The scattering length of the tail 1/r¹² outside a hard core in the s wave, bounded by its Born series

In the continuum in three dimensions, H = −∇² + g v(r) (ħ = 1, mass ½), with v(r) = 1/r¹² outside a hard core at r = 1, where the wavefunction vanishes. At zero energy and ℓ = 0 the radial function R approaches 1 − a/r. How tightly do N Born terms confine a at g = −130 and g = 250, and what changes with ℓ = 1?

Bounds are rounded outwards (lower ones down, upper ones up), as is the limit on the eigenvalues x, but coefficients in formulas go to the nearest. Percentages, except shares of μ, come from the printed numbers.

Expand r R = Σ(−g)ⁿfₙ from the free solution f₀ = r − 1. Later orders are bounded and solve −fₙ₊₁″ = v fₙ with fₙ₊₁(1) = 0. Then a = 1 + m₀g − m₁g² + m₂g³ − …, with mₙ = fₙ₊₁(∞).

v f₀ = 1/r¹¹ − 1/r¹²
f₁ = 1/495 − 1/(90r⁹) + 1/(110r¹⁰)
m₀ = 1/495 ≈ 0.002020202
v f₁ = 1/(495r¹²) − 1/(90r²¹) + 1/(110r²²)
f₂ = 13/1206975 − 1/(54450r¹⁰) + 1/(34200r¹⁹) − 1/(46200r²⁰)
m₁ = 13/1206975 ≈ 0.00001077073
m₂ = 608/9422980875, m₃ ≈ 3.931071×10⁻¹⁰, m₄ ≈ 2.402335×10⁻¹², m₅ ≈ 1.468975×10⁻¹⁴, m₆ ≈ 8.983524×10⁻¹⁷

These are moments of a positive measure μ on the eigenvalues x of the Birman–Schwinger kernel K = √v (−∇²)⁻¹ √v, and a − 1 = ∫ g dμ/(1 + gx). Here Tr K = 1/110 ≈ 0.0090909 and Tr K² = 1/25410 ≈ 0.000039355, which exceeds each x², so 0 < x < 1/159. For g > −159, Jensen's inequality for dμ shows that 1 + (g/495)/(1 + 39g/7315) is below a for repulsion and above it for attraction. For x dμ it gives a ≤ 1 + g/495 − (13g²/1206975)/(1 + 11552g/1928355). For (1 − 159x)dμ, whose mean is (m₁ − 159m₂)/(m₀ − 159m₁) ≈ 0.00166275, it gives a ≥ 1 + 0.000418225g/(1 + 0.00166275g) + 0.00160198g/(1 + g/159). With m₀m₂ − m₁² = 127/8855655125625, m₀m₃ − m₁m₂ ≈ 9.9195×10⁻¹⁴ and m₁m₃ − m₂² ≈ 7.0818×10⁻¹⁷, the two-point Gauss rule sharpens the first formula to 1 + (g/495 + 3.20263×10⁻⁶ g²)/(1 + 0.00691681g + 4.93813×10⁻⁶ g²). Decimals are shown rounded, while these formulas, the Born sums and the bounds use unrounded ones. The tables use such rules for N moments, fixing nodes at the ends of the range as needed (Radau, Lobatto), and gaps are relative to a − 1 as found by direct integration.

At g = −130 the sector has no bound state, since 130 < 159:
N | Born sum | lower | upper | gap
1 | 0.7374 | −0.44 | 0.74 | 104%
2 | 0.5553 | −0.27 | 0.15 | 37%
3 | 0.4136 | −0.212 | −0.085 | 11%
4 | 0.3013 | −0.182 | −0.1315 | 4.5%
5 | 0.2121 | −0.1416 | −0.13369 | 0.70%
6 | 0.1412 | −0.13429 | −0.1338115 | 0.042%
7 | 0.08484 | −0.133826 | −0.133814102 | 0.0010%
Direct integration (uncertified) gives −0.133814170, so the four-term sum misses by 38% and the Gauss rule by 0.20%.

At g = 250 the series diverges, its radius being below m₀/m₁ ≈ 187.6:
N | Born sum | lower | upper | gap
1 | 1.505 | 1.196 | 1.506 | 133%
2 | 0.8319 | 1.216 | 1.244 | 12%
3 | 1.840 | 1.2295 | 1.2356 | 2.6%
4 | 0.3045 | 1.23214 | 1.2336 | 0.63%
5 | 2.651 | 1.232224 | 1.232335 | 0.048%
6 | −0.9359 | 1.23231959 | 1.2323283 | 0.0037%
Direct integration (uncertified) gives 1.23232011, so the upper bound has 88% of the slack at N = 4.

With ℓ = 1, R approaches r − a/r², r²R = Σ(−g)ⁿfₙ, f₀ = r³ − 1 and −fₙ₊₁″ + 2fₙ₊₁′/r = v fₙ with fₙ₊₁(1) = 0:
v f₀ = 1/r⁹ − 1/r¹²
f₁ = 3/455 − 1/(70r⁷) + 1/(130r¹⁰)
m₀ = 3/455 ≈ 0.006593407
v f₁ = 3/(455r¹²) − 1/(70r¹⁹) + 1/(130r²²)
f₂ = 42/1651975 − 3/(59150r¹⁰) + 1/(23800r¹⁷) − 1/(59800r²⁰)
m₁ = 42/1651975 ≈ 0.00002542411
m₂ = 677/5627890125, m₃ ≈ 5.863270×10⁻¹⁰
Now Tr K = 1/130 ≈ 0.0076923 and Tr K² = 1/38870 ≈ 0.000025727, so 0 < x < 1/197. For g > −197, 1 + 0.00201783g/(1 + 0.00108921g) + 0.00457557g/(1 + g/197) ≤ a ≤ 1 + 3g/455 − (42g²/1651975)/(1 + 11509g/2432430). At g = −130 that is −1.055 ≤ a ≤ −0.973, around the integrated −1.0136, a gap of 4.1% instead of 11%. The Gauss rule 1 + (3g/455 + 0.0000108553g²)/(1 + 0.00550238g + 2.97259×10⁻⁶ g²) gives a ≤ −1.0114. Numerically, the largest x is 1/203.6 instead of 1/163.5, and its share of μ 75% instead of 85%.